A correlation in the repulsive lattice gas on the bow-tie lattice

The infinite bow-tie lattice has sites A and B in each cell (x,y). The bonds are A–A(1,0), A–B, A–B(−1,0), A–B(0,−1), A–B(−1,−1) and their translates, where a bare letter means cell 0. Each site holds n = 0 or 1 particles. The Boltzmann weight has a factor (1/6)^(nᵢnⱼ) for each bond. Bound ⟨nᵢnⱼ⟩ on sites A and B(−2,0), averaged over the lattice's symmetries, in any periodic Gibbs state.

Bounds are rounded outwards (lower ones down, upper ones up), and the gaps between them come from the printed numbers.

Averaging over lattice symmetries keeps a state Gibbs. In a Gibbs state any finite set of free sites has Boltzmann probabilities given its boundary (the Dobrushin–Lanford–Ruelle equations), but the boundary's distribution is unknown. So any quantity's average lies between its least and greatest conditional mean, and terms that average to zero by symmetry may be added to it first. The tables give these conditional means, with one boundary state for each distinct row of means, and in each ⟨X⟩ is the wanted average.

Let site 0 = A be free, with the boundary 1 = A(1,0), 2 = A(−1,0), 3 = B, 4 = B(−1,0), 5 = B(0,−1), 6 = B(−1,−1). Take X = (n₁n₄ + n₁n₆ + n₂n₃ + n₂n₅)/4, Y = n₀ and V = (n₁ + n₂)/2. By symmetry ⟨Y⟩ = ⟨V⟩.
boundary | odds 0:1 | X | Y | V | X + (2/3)(Y − V)
000000 | 1:1 | 0 | 1/2 | 0 | 0.333
000001 | 6:1 | 0 | 1/7 | 0 | 0.095
000011 | 36:1 | 0 | 1/37 | 0 | 0.018
000111 | 216:1 | 0 | 1/217 | 0 | 0.003
001111 | 1296:1 | 0 | 1/1297 | 0 | 0.001
010000 | 6:1 | 0 | 1/7 | 1/2 | −0.238
010001 | 36:1 | 0 | 1/37 | 1/2 | −0.315
010010 | 36:1 | 1/4 | 1/37 | 1/2 | −0.065
010011 | 216:1 | 1/4 | 1/217 | 1/2 | −0.080
010101 | 216:1 | 0 | 1/217 | 1/2 | −0.330
010111 | 1296:1 | 1/4 | 1/1297 | 1/2 | −0.083
011010 | 216:1 | 1/2 | 1/217 | 1/2 | 0.170
011011 | 1296:1 | 1/2 | 1/1297 | 1/2 | 0.167
011111 | 7776:1 | 1/2 | 1/7777 | 1/2 | 0.167
110000 | 36:1 | 0 | 1/37 | 1 | −0.649
110001 | 216:1 | 1/4 | 1/217 | 1 | −0.414
110011 | 1296:1 | 1/2 | 1/1297 | 1 | −0.166
110111 | 7776:1 | 3/4 | 1/7777 | 1 | 0.083
111111 | 46656:1 | 1 | 1/46657 | 1 | 0.33335
X is least at 000000, 000001 and seven other rows, so ⟨X⟩ ≥ 0. X + (2/3)(Y − V) is greatest at 111111, so ⟨X⟩ ≤ 0.3334.

Using every such identity gives a linear program for the boundary states' probabilities. Each row below adds one set of free sites, which replaces any that it contains. Gaps are relative to |⟨nᵢnⱼ⟩|, which is 0.0450 at the last row's midpoint.
region added | unknowns | ⟨nᵢnⱼ⟩ ≥ | ⟨nᵢnⱼ⟩ ≤ | gap | time
each single site | 31 | 0.000 | 0.218 | 484% | 0.03 s
B(−1,−1), A | 128 | 0.011 | 0.059 | 107% | 0.06 s
A, A(1,0) | 212 | 0.011 | 0.058 | 104% | 0.1 s
B(−1,−1), B(0,−1), A | 156 | 0.011 | 0.058 | 104% | 0.06 s
B(−1,−1), B(−1,0), A | 300 | 0.011 | 0.057 | 102% | 0.3 s
B(−1,0), A, B, A(0,1) | 304 | 0.011 | 0.057 | 102% | 0.3 s
B(−1,−1), B(0,−1), B(−1,0), A, B | 244 | 0.011 | 0.055 | 98% | 0.2 s
B(−1,−1), B(0,−1), B(−1,0), A, B, A(0,1) | 356 | 0.024 | 0.054 | 67% | 0.7 s
B(−1,0), A, B, A(1,0), B(1,0), A(0,1), A(1,1) | 560 | 0.0413 | 0.0503 | 20% | 2 s
B(−1,−1), B(0,−1), B(1,−1), B(−1,0), A, B, A(1,0), B(1,0) | 848 | 0.0414 | 0.0485 | 16% | 8 s

In row 7, the range is [0.000, 0.243] from one region and its own symmetries alone, [0.002, 0.087] with identities between single sites and [0.011, 0.057] with those between pairs. The largest shifts, in total variation, that each neighbour alone can cause in a site's distribution sum to as much as 6×5/14 ≈ 2.14, so Dobrushin's criterion does not apply. With the weight (1/6)^(nᵢnⱼ) changed to w^(nᵢnⱼ), row 7 gives [0.002, 0.045] at w = 1/20, [0.005, 0.049] at w = 1/10, [0.020, 0.064] at w = 1/4 and [0.040, 0.082] at w = 2/5.